Lowest energy at 5 flux quanta per cell in a rectangular lattice with plane group p2mg

A spinless charge in the infinite plane has H = (−i∇ − A)² + V, with

V = 0.2 C₁ + 0.2 C₂ − 0.2 C₃
C₁ = cos y
C₂ = sin x sin y
C₃ = cos 2x cos y

The coordinates are the phases bᵢ·r of the cell's reciprocal basis, so ∇² = ∂x² + 2∂y², with energies in units of ħ²b₁²/2m. Reciprocal vectors G = (h, j) have integer entries, and |G|² = h² + 2j². Lengths are in units of 1/b₁. The field B = curl A is uniform, and B times the cell's area is 2π × 5. Bound the bottom E₀ of the spectrum.

Bounds are rounded outwards (lower ones down, upper ones up) unless marked ≈, and the factors exp(−X/2) and √(1 − exp(−X)) below are rounded up. Percentages come from the printed numbers.

The cell's area is 4π²/√2, so B ≈ 1.1253954, and without V the Landau levels are (2n + 1)B. Term by term V ≥ −(0.2×1 + 0.2×1 + 0.2×1) = −0.6, and subdividing the cell proves V ≥ v = −0.448. Hence E₀ ≥ B + v ≥ 0.677. By the diamagnetic inequality, E₀ is also at least its value with no field, which plane waves put above −0.015. To mix the two, let K = (−i∇ − A)² ≥ B and write H = 0.9K + (0.1K + V). The bracket is at least the bottom of −0.1∇² + V, which plane waves put above −0.125. So E₀ ≥ 0.9B − 0.125 ≥ 0.887, better than either.

Let P project on the lowest Landau level. It turns a wave exp(iG·r) into exp(−X/2) times a unitary, with X = |G|²/2B. These are the waves of V and V²:

wave | G² | sum of coefficients' sizes ≤ | X | exp(−X/2) ≤
C₁ | 2 | 1 | 0.889 | 0.642
C₂ | 3 | 1 | 1.333 | 0.514
C₃ | 6 | 1 | 2.67 | 0.264
C₄ = cos 2x | 4 | 1 | 1.777 | 0.412
C₅ = cos 2y | 8 | 1 | 3.55 | 0.170
C₆ = sin x sin 2y | 9 | 1 | 4.00 | 0.136
C₇ = cos 2x cos 2y | 12 | 1 | 5.33 | 0.070
C₈ = cos 4x | 16 | 1 | 7.11 | 0.029
C₉ = sin 3x sin 2y | 17 | 1 | 7.55 | 0.023
C₁₀ = cos 4x cos 2y | 24 | 1 | 10.7 | 0.005

So ‖PVP‖ ≤ 0.2×0.642 + 0.2×0.514 + 0.2×0.264 = 0.284. Each wave leaks out of the level with amplitude √(1 − exp(−X)), so the squared coupling to higher levels is at most (0.2×0.768 + 0.2×0.859 + 0.2×0.965)² ≤ 0.2688. It's also at most ‖PV²P‖, and
V² = 0.04 − 0.05 C₄ + 0.02 C₅ + 0.06 C₆ − 0.03 C₇ + 0.01 C₈ − 0.02 C₉ + 0.01 C₁₀
makes that at most 0.04 + 0.05×0.412 + 0.02×0.17 + 0.06×0.136 + 0.03×0.07 + 0.01×0.029 + 0.02×0.023 + 0.01×0.005 ≤ 0.0751. The two blocks of H are at least B − 0.284 ≥ 0.8413 and 3B + v ≥ 2.9281. The 2×2 matrix with that diagonal and squared coupling 0.0751 gives E₀ ≥ 0.805, which is no improvement. From above, the level's Gaussian state damps each wave by exp(−X). Centred at (1/2, 7/6)π, where C₁ ≈ −0.87, C₂ ≈ −0.50 and C₃ ≈ 0.87, it gives E₀ ≤ 1.016.

The unitaries for (1, 0) and (0, 1) commute up to exp(±2πi × 1/5), so they reduce to 5×5 clock and shift matrices, times phases exp(iθ₁) and exp(iθ₂). Now let P keep N levels. At each θ, Ritz's method gives an upper bound. Any E < (2N + 1)B + v is a lower one if no eigenvalue falls below it on subtracting [PV²P − (PVP)²]/[(2N + 1)B + v − E] (Schur). The best state's energy is stationary in θ, so a grid of half-spacing δ misses it by at most ½Σ|V(G)|(|h| + |j|)²δ² ≈ 1.40δ², an allowance that the lower bounds include.

N | (2N + 1)B + v | E₀ ≥ | E₀ ≤ | width/(B − E₀) | allowance for θ | time
1 | 2.93 | 0.966 | 0.980 | 9.2% | 0.00019 | 0.6 s
2 | 5.18 | 0.9725 | 0.9779 | 3.6% | 2.1×10⁻⁵ | 1.7 s
4 | 9.68 | 0.97346 | 0.97372 | 0.17% | 2.1×10⁻⁵ | 2.3 s
8 | 18.68 | 0.973518 | 0.973544 | 0.017% | 2.1×10⁻⁵ | 4.7 s

So 0.973518 ≤ E₀ ≤ 0.973544, and the lattice lowers the energy by between 0.151851 and 0.151878. The lowest level's upper bound alone finds 96% of the proved 0.151851. At other fields:

flux quanta | B | E₀ | B − E₀
0 | 0 | [−0.015, −0.014] | [0.014, 0.015]
3 | 0.6752 | [0.560, 0.562] | [0.113, 0.116]
5 | 1.1253954 | [0.973518, 0.973544] | [0.151851, 0.151878]
10 | 2.2508 | [2.031, 2.033] | [0.217, 0.220]